Density-matrix bounds for the H₇⁻ ring as it expands, (8e, 7o)

The 7 protons lie in order on a regular polygon with the side r = 0.8, 1, 1.3, 1.6, 2, 2.5 and 3 Å. At each point H is the Coulomb Hamiltonian of 8 electrons in the 7 natural orbitals of a ¹A₁ CASSCF/cc-pVDZ solution. This finite model is defined by its integrals in double precision, and its lower bounds say nothing about the continuum.

Orbitals at 1 Å (C2v labels; main atomic weights):
1 (a₁): σ; H2/H7 1s 47%, H1 1s 36%
2 (b₂): σ; H3/H6 1s 52%, H2/H7 1s 39%
3 (a₁): σ; H4/H5 1s 70%, H1/H3/H6 1s 28%
4 (a₁): mixed; H3/H6 1s 41%, H4/H5 1s 23%, non-valence 10%
5 (b₂): σ*; H2/H7 1s 44%, H4/H5 1s 34%, non-valence 10%
6 (b₂): σ*; H4/H5 1s 54%, H3/H6 1s 31%
7 (a₁): σ*; H2/H7 1s 38%, H3/H6 1s 23%, non-valence 15%

E(r) is H's lowest singlet eigenvalue, in millihartree (mEh) from −3.578 hartree. The correlation energy will mean its depth below the restricted Hartree–Fock solution of H that is reached from Φ, the closed-shell determinant of these orbitals with most weight in that state. How do the lower bounds hold up along this path, and do MP2 or coupled cluster fall below them?

Energy bounds are rounded outwards (lower ones down, upper ones up), and MP2, CCSD and CCSD(T) energies towards E. The bounds' gaps, and the percentages that follow, come from the printed numbers.

⟨H⟩ is linear in the one- and two-electron density matrices (the moments), so its minimum under conditions that every state obeys is a lower bound, here certified in interval arithmetic. The minimizing moments are called the optimum. With annihilators a, occupations n = a†a and their total N, ⟨B†B⟩ ≥ 0 for any linear combination B of monomials aa (D), a†a† (Q) or a†a (G). For aaa (T1) or a†aa (T2), the three-electron terms cancel in ⟨B†B + BB†⟩ ≥ 0. The moments are spin-invariant, and obey the sum rules ⟨X(N − 8)⟩ = ⟨XS_z⟩ = 0 for X = 1 or a†a.

Full CI gives the trial state Ψ (¹A₁), which is numerically exact, so the gaps below are the lower bounds' own slack.
r | natural occupations | weight of Φ | correlation energy | E ≤
0.8 Å | 2.00 1.99 1.98 1.01 0.99 0.02 0.01 | 0.49 | 46.0 | 160.695
1 Å | 2.00 1.97 1.97 1.03 0.97 0.03 0.03 | 0.49 | 67.3 | −71.902
1.3 Å | 1.99 1.94 1.93 1.12 0.89 0.07 0.06 | 0.50 | 105 | −113.42
1.6 Å | 1.98 1.89 1.86 1.16 0.84 0.15 0.11 | 0.48 | 155 | −50.91
2 Å | 1.96 1.78 1.69 1.15 0.86 0.32 0.23 | 0.38 | 244 | 37.27
2.5 Å | 1.97 1.52 1.42 1.15 0.86 0.59 0.49 | 0.27 | 376 | 99.81
3 Å | 2.00 1.23 1.20 1.07 0.93 0.81 0.77 | 0.17 | 508 | 121.942

Lower bounds, with each gap as a share of the correlation energy:
r | DQ | DQG | DQG+T1 | DQG+T1+T2
0.8 Å | 12.0 (323%) | 147.75 (28%) | 155.71 (11%) | 160.372 (0.70%)
1 Å | −287 (320%) | −92.3 (30%) | −80.65 (13%) | −73.047 (1.7%)
1.3 Å | −513 (381%) | −142.4 (28%) | −126.80 (13%) | −116.92 (3.3%)
1.6 Å | −658 (392%) | −89.2 (25%) | −68.62 (11%) | −57.09 (4.0%)
2 Å | −651 (282%) | −10.1 (19%) | 18.32 (7.8%) | 29.82 (3.1%)
2.5 Å | −557 (175%) | 60.3 (11%) | 91.85 (2.1%) | 96.95 (0.76%)
3 Å | −456 (114%) | 105.29 (3.3%) | 120.998 (0.19%) | 121.719 (0.044%)
mean seconds | 0.08 | 0.1 | 0.3 | 1.8

Next is the DQG optimum, uncertified. An eigenvalue is the least value of a condition's mean square over B with coefficients of norm 1 (– if above −10⁻⁵). At every point another singlet is so close that the optimum may resemble a mixture of states.
r | DQG gap | largest difference from Ψ's occupations | T1 eigenvalue | T2 eigenvalue | gap closed by T1
0.8 Å | 12.945 | 0.019 | −0.0059 | −0.010 | 61%
1 Å | 20.398 | 0.029 | −0.010 | −0.016 | 57%
1.3 Å | 28.98 | 0.11 | −0.019 | −0.028 | 54%
1.6 Å | 38.29 | 0.17 | −0.035 | −0.050 | 54%
2 Å | 47.37 | 0.19 | −0.065 | −0.097 | 60%
2.5 Å | 39.51 | 0.25 | −0.10 | −0.16 | 80%
3 Å | 16.652 | 0.24 | −0.13 | −0.21 | 94%

At 0.8 Å, Ψ has the leading weights |2222000⟩ 0.493, |2220200⟩ 0.481, |2121101⟩ 0.0092 (digits are occupations of that point's natural orbitals, in order). The DQG optimum violates T1, for example on orbitals 3 [σ], 4, 5 [mixed] and 6, 7 [σ*]. Take B₁ = a₇↑a₅↑a₃↑ and B₂ = a₆↑a₄↑a₃↑ (braces are anticommutators).
rounded mean of | Ψ | DQG
{B₁†, B₁} = n₃↑n₅↑n₇↑ + (1−n₃↑)(1−n₅↑)(1−n₇↑) = 1 − n₃↑ − n₅↑ − n₇↑ + n₃↑n₅↑ + n₃↑n₇↑ + n₅↑n₇↑ | 0.0028 | 0.0014
{B₂†, B₂} = n₃↑n₄↑n₆↑ + (1−n₃↑)(1−n₄↑)(1−n₆↑) | 0.0011 | −0.0002
{B₁†, B₂} = [n₃↑ + (1−n₃↑)]a†₅↑a†₇↑a₆↑a₄↑ = a†₅↑a†₇↑a₆↑a₄↑ | 0.0007 | 0.0030
The last column's −0.0002 for B₂ is already impossible, and the cross term makes it worse. For B = B₁ − B₂, ⟨B†B + BB†⟩ = 0.0014 − 0.0002 − 2×0.0030 = −0.0048, against 0.0025 in Ψ. Alone, this 2×2 block, the better of two tried, gives E ≥ 148.49, closing 5.7% of the gap.

At 1 Å, Ψ has the leading weights |2222000⟩ 0.490, |2220200⟩ 0.461, |2211110⟩ 0.018. The DQG optimum violates T1, for example on orbitals 3 [σ], 4 [mixed] and 5, 6, 7 [σ*]. Take B₁ = a₇↑a₄↑a₃↑ and B₂ = a₆↑a₅↑a₃↑.
rounded mean of | Ψ | DQG
{B₁†, B₁} = n₃↑n₄↑n₇↑ + (1−n₃↑)(1−n₄↑)(1−n₇↑) = 1 − n₃↑ − n₄↑ − n₇↑ + n₃↑n₄↑ + n₃↑n₇↑ + n₄↑n₇↑ | 0.006 | 0.003
{B₂†, B₂} = n₃↑n₅↑n₆↑ + (1−n₃↑)(1−n₅↑)(1−n₆↑) | 0.002 | −0.001
{B₁†, B₂} = [n₃↑ + (1−n₃↑)]a†₄↑a†₇↑a₆↑a₅↑ = a†₄↑a†₇↑a₆↑a₅↑ | 0.001 | 0.005
The last column's −0.001 for B₂ is already impossible, and the cross term makes it worse. For B = B₁ − B₂, ⟨B†B + BB†⟩ = 0.003 − 0.001 − 2×0.005 = −0.008, against 0.006 in Ψ. Alone, this 2×2 block gives E ≥ −91.53, closing 3.8% of the gap.

That optimum also violates T2, for example on orbitals 4 [mixed] and 5, 6, 7 [σ*]. Take B₁ = a†₆↓a₇↑a₄↑ and B₂ = a†₆↓a₆↑a₅↑.
rounded mean of | Ψ | DQG
{B₁†, B₁} = n₄↑(1−n₆↓)n₇↑ + (1−n₄↑)n₆↓(1−n₇↑) = n₆↓ − n₄↑n₆↓ + n₄↑n₇↑ − n₆↓n₇↑ | 0.0071 | 0.0045
{B₂†, B₂} = n₅↑n₆↑(1−n₆↓) + (1−n₅↑)(1−n₆↑)n₆↓ | 0.0053 | 0.0014
{B₁†, B₂} = [(1−n₆↓) + n₆↓]a†₄↑a†₇↑a₆↑a₅↑ = a†₄↑a†₇↑a₆↑a₅↑ | 0.0012 | 0.0052
In the last column the cross term's size exceeds the Cauchy–Schwarz limit √(0.0045×0.0014) = 0.0025. For B = B₁ − B₂, ⟨B†B + BB†⟩ = 0.0045 + 0.0014 − 2×0.0052 = −0.0045, against 0.0100 in Ψ. Alone, this 2×2 block gives E ≥ −91.89, closing 2.0% of the gap.

At 2 Å, where the DQG gap is largest in mEh, Ψ has the leading weights |2222000⟩ 0.385, |2220200⟩ 0.252, |2211110⟩ 0.118. The DQG optimum violates T2, for example on orbitals 4, 5 [mixed] and 6, 7 [σ*]. Take B₁ = a†₆↓a₇↑a₄↑, B₂ = a†₇↓a₆↑a₄↑ and B₃ = a†₇↓a₇↑a₅↑.
rounded mean of | Ψ | DQG
{B₁†, B₁} = n₄↑(1−n₆↓)n₇↑ + (1−n₄↑)n₆↓(1−n₇↑) = n₆↓ − n₄↑n₆↓ + n₄↑n₇↑ − n₆↓n₇↑ | 0.076 | 0.081
{B₂†, B₂} = n₄↑n₆↑(1−n₇↓) + (1−n₄↑)(1−n₆↑)n₇↓ | 0.070 | 0.033
{B₃†, B₃} = n₅↑n₇↑(1−n₇↓) + (1−n₅↑)(1−n₇↑)n₇↓ | 0.035 | 0.017
{B₁†, B₂} = −[n₄↑ + (1−n₄↑)]a†₇↑a†₇↓a₆↓a₆↑ = −a†₇↑a†₇↓a₆↓a₆↑ | −0.016 | −0.045
{B₁†, B₃} = −[n₇↑ + (1−n₇↑)]a†₄↑a†₇↓a₆↓a₅↑ = −a†₄↑a†₇↓a₆↓a₅↑ | 0.005 | −0.031
{B₂†, B₃} = [(1−n₇↓) + n₇↓]a†₄↑a†₆↑a₇↑a₅↑ = a†₄↑a†₆↑a₇↑a₅↑ | 0.000 | −0.032
For B = B₁ + B₂ + B₃, the last column gives ⟨B†B + BB†⟩ = 0.081 + 0.033 + 0.017 − 2×0.045 − 2×0.031 − 2×0.032 = −0.085, against 0.159 in Ψ. Alone, this 3×3 block gives E ≥ −9.3, closing 1.7% of the gap.

That optimum also violates T1, for example on orbitals 2, 3 [σ], 4 [mixed] and 6, 7 [σ*]. Take B₁ = a₇↑a₄↑a₂↑ and B₂ = a₆↑a₄↑a₃↑.
rounded mean of | Ψ | DQG
{B₁†, B₁} = n₂↑n₄↑n₇↑ + (1−n₂↑)(1−n₄↑)(1−n₇↑) = 1 − n₂↑ − n₄↑ − n₇↑ + n₂↑n₄↑ + n₂↑n₇↑ + n₄↑n₇↑ | 0.028 | 0.014
{B₂†, B₂} = n₃↑n₄↑n₆↑ + (1−n₃↑)(1−n₄↑)(1−n₆↑) | 0.021 | −0.004
{B₁†, B₂} = [n₄↑ + (1−n₄↑)]a†₂↑a†₇↑a₆↑a₃↑ = a†₂↑a†₇↑a₆↑a₃↑ | −0.013 | −0.024
The last column's −0.004 for B₂ is already impossible, and the cross term makes it worse. For B = B₁ + B₂, ⟨B†B + BB†⟩ = 0.014 − 0.004 − 2×0.024 = −0.038, against 0.023 in Ψ. Alone, this 2×2 block gives E ≥ −9.7, closing 0.8% of the gap.

MP2, CCSD (iterated from the CISD amplitudes) and CCSD(T) are floating-point values for the same H, on the restricted Hartree–Fock solution that Φ relaxes to. A value below a lower bound is marked with the first rung that shows it. A – means that the method was not run, the reference being too poor, or did not converge. A ? means that the printed bounds do not decide. Unmarked values lie above E.
r | HOMO–LUMO gap (hartree) | MP2 | CCSD | CCSD(T)
0.8 Å | 0.28 | 179.0 | 164.3 | 162.19
1 Å | 0.27 | −44.5 | −68.1 | −70.38
1.3 Å | 0.25 | −67.3 | −110.9 | −113.62 ?
1.6 Å | 0.21 | 22.1 | −51.91 ? | −55.7 ?
2 Å | 0.18 | 154.9 | 20.1 < DQG+T1+T2 | 13.5 < DQG+T1
2.5 Å | 0.14 | 267.0 | 8.0 < DQG | −5.0 < DQG
3 Å | 0.11 | 308.0 | – | –
CCSD is below this H's exact energy at 2 Å and 2.5 Å, at 2.5 Å by at least 96.95 − 8.0 = 88.95 mEh (24% of the correlation energy). CCSD(T) is below this H's exact energy at 2 Å and 2.5 Å, at 2.5 Å by at least 96.95 − (−5.0) = 101.95 mEh (27% of the correlation energy).

One point's lower bound and another's upper bound enclose E(3 Å) − E(1.3 Å), which the trial energies put at 235.362.
conditions | at least | at most | width over that
DQG | 105.29 − (−113.42) = 218.71 | 121.942 − (−142.4) = 264.342 | 19%
DQG+T1 | 120.998 − (−113.42) = 234.418 | 121.942 − (−126.80) = 248.742 | 6.1%
DQG+T1+T2 | 121.719 − (−113.42) = 235.139 | 121.942 − (−116.92) = 238.862 | 1.6%
DQG proves that 1.3 Å is the lowest of these points in this orbital space, whereas DQ cannot rule out 1 Å, 1.6 Å, 2 Å, 2.5 Å or 3 Å.